Sobolev-type inequalities for a quadratic-plus-cubic potential in two dimensions

(a) A particle in two dimensions has H = −∇² + V with V = r³/4 + r²/4 (ħ²/2m = 1). E₀ is its lowest energy with angular momentum ℓ = 3. Bound E₀ from below by integrals over the classically allowed region.
(b) As in (a), with V = r³/4 + r²/2.
(c) As in (a), with V = r³/4 + 4r².

Bounds are rounded outwards (lower ones down, upper ones up), and integrals are rounded up. Gaps and percentages come from the rounded numbers as printed.

(a) Writing ψ = r³e^(3iθ)f(r) makes f a radial function in 8 dimensions, with ∇²f = f″ + 7f′/r and weight r⁷.

On the line, a well −v binds with energy at most κ², where κ^(2p − 1) = Cₚ∫vᵖ, C₁ = 1/2, C₂ = 3/16 and C₃ = 5/36 (Keller's sharp form of Sobolev's inequality). In the variable ln r, H ≥ μ says that the well r²(μ − V) binds with κ ≤ 3. V increases, so for μ = V(R) it is enough that Cₚ∫r^(2p − 1)(μ − V)ᵖ dr over (0, R) is at most 3^(2p − 1).

With r = Rs, μ − V = a(1 − s³) + b(1 − s²), where a = R³/4 and b = R²/4. Let Iₚ = ∫r^(2p − 1)(μ − V)ᵖ over (0, R).

I₁ = R²(3a/10 + b/4) = 3R⁵/40 + R⁴/16. At R = 2.2, with each term rounded up, that is at most 3.866 + 1.465 = 5.331, within the allowed 6, so E₀ ≥ (1/4)·2.2³ + (1/4)·2.2² = 484/125 = 3.872.

I₂ = R⁴(9a²/140 + 13ab/126 + b²/24) = 9R¹⁰/2240 + 13R⁹/2016 + R⁸/384. At R = 2.7, with each term rounded up, that is at most 82.8 + 49.2 + 7.4 = 139.4, within the allowed 144, so E₀ ≥ (1/4)·2.7³ + (1/4)·2.7² = 26973/4000 > 6.743.

I₃ = R⁶(a³/60 + 73a²b/1848 + 269ab²/8580 + b³/120) = R¹⁵/3840 + 73R¹⁴/118272 + 269R¹³/549120 + R¹²/7680. At R = 2.7, with each term rounded up, that is at most 770 + 676 + 199 + 20 = 1665, within the allowed 8748/5, so E₀ ≥ (1/4)·2.7³ + (1/4)·2.7² = 26973/4000 > 6.743.

Upper bound. The mean energy of any trial state is at least E₀. The state f = e^(−a²r²/2) has ⟨rⁿ⁺²⟩/⟨rⁿ⟩ = (n + 8)/(2a²) and ⟨r⟩ = 35√π/(32a), and kinetic energy 4a². So ⟨H⟩ = 4a² + 315√π/(256a³) + 1/a², which has a minimum near a = 1.01, and a = 1 gives E₀ ≤ 4 + 315√π/256 + 1 = 5 + 315√π/256 < 7.181.

So 6.743 ≤ E₀ ≤ 7.181, a gap of 6.1% of the height above the bottom of the well. Numerically (uncertified) E₀ ≈ 7.1704. On the same scale the lower bounds 3.872, 6.743 and 6.743 miss it by 46%, 6.0% and 6.0%, and the upper by 0.15%.

(b) With r = Rs, μ − V = a(1 − s³) + b(1 − s²), where a = R³/4 and b = R²/2.

I₁ = R²(3a/10 + b/4) = 3R⁵/40 + R⁴/8. At R = 2.1, with each term rounded up, that is at most 3.064 + 2.432 = 5.496, within the allowed 6, so E₀ ≥ (1/4)·2.1³ + (1/2)·2.1² = 18081/4000 > 4.520.

I₂ = R⁴(9a²/140 + 13ab/126 + b²/24) = 9R¹⁰/2240 + 13R⁹/1008 + R⁸/96. At R = 2.59, with each term rounded up, that is at most 54.6 + 67.7 + 21.1 = 143.4, within the allowed 144, so E₀ ≥ (1/4)·2.59³ + (1/2)·2.59² > 7.697.

I₃ = R⁶(a³/60 + 73a²b/1848 + 269ab²/8580 + b³/120) = R¹⁵/3840 + 73R¹⁴/59136 + 269R¹³/137280 + R¹²/960. At R = 2.59, with each term rounded up, that is at most 413 + 755 + 463 + 95 = 1726, within the allowed 8748/5, so E₀ ≥ (1/4)·2.59³ + (1/2)·2.59² > 7.697.

Upper bound. The state f = e^(−a²r²/2) has ⟨rⁿ⁺²⟩/⟨rⁿ⟩ = (n + 8)/(2a²) and ⟨r⟩ = 35√π/(32a), and kinetic energy 4a². So ⟨H⟩ = 4a² + 315√π/(256a³) + 2/a², which has a minimum near a = 1.06, and a = 17/16 gives E₀ ≤ 289/64 + 5040√π/4913 + 512/289 < 8.106.

So 7.697 ≤ E₀ ≤ 8.106, a gap of 5.0% of the height above the bottom of the well. Numerically (uncertified) E₀ ≈ 8.1007. On the same scale the lower bounds 4.520, 7.697 and 7.697 miss it by 44%, 5.0% and 5.0%, and the upper by 0.065%.

(c) With r = Rs, μ − V = a(1 − s³) + b(1 − s²), where a = R³/4 and b = 4R².

I₁ = R²(3a/10 + b/4) = 3R⁵/40 + R⁴. At R = 1.5, with each term rounded up, that is at most 0.57 + 5.063 = 5.633, within the allowed 6, so E₀ ≥ (1/4)·1.5³ + 4·1.5² = 315/32 > 9.8437.

I₂ = R⁴(9a²/140 + 13ab/126 + b²/24) = 9R¹⁰/2240 + 13R⁹/126 + 2R⁸/3. At R = 1.89, with each term rounded up, that is at most 2.4 + 31.8 + 108.6 = 142.8, within the allowed 144, so E₀ ≥ (1/4)·1.89³ + 4·1.89² > 15.9762.

I₃ = R⁶(a³/60 + 73a²b/1848 + 269ab²/8580 + b³/120) = R¹⁵/3840 + 73R¹⁴/7392 + 269R¹³/2145 + 8R¹²/15. At R = 1.89, with each term rounded up, that is at most 4 + 74 + 493 + 1109 = 1680, within the allowed 8748/5, so E₀ ≥ (1/4)·1.89³ + 4·1.89² > 15.9762.

Upper bound. The state f = e^(−a²r²/2) has ⟨rⁿ⁺²⟩/⟨rⁿ⟩ = (n + 8)/(2a²) and ⟨r⟩ = 35√π/(32a), and kinetic energy 4a². So ⟨H⟩ = 4a² + 315√π/(256a³) + 16/a², which has a minimum near a = 1.46, and a = 29/20 gives E₀ ≤ 841/100 + 39375√π/97556 + 6400/841 < 16.7354.

So 15.9762 ≤ E₀ ≤ 16.7354, a gap of 4.5% of the height above the bottom of the well. Numerically (uncertified) E₀ ≈ 16.73286. On the same scale the lower bounds 9.8437, 15.9762 and 15.9762 miss it by 41%, 4.5% and 4.5%, and the upper by 0.015%.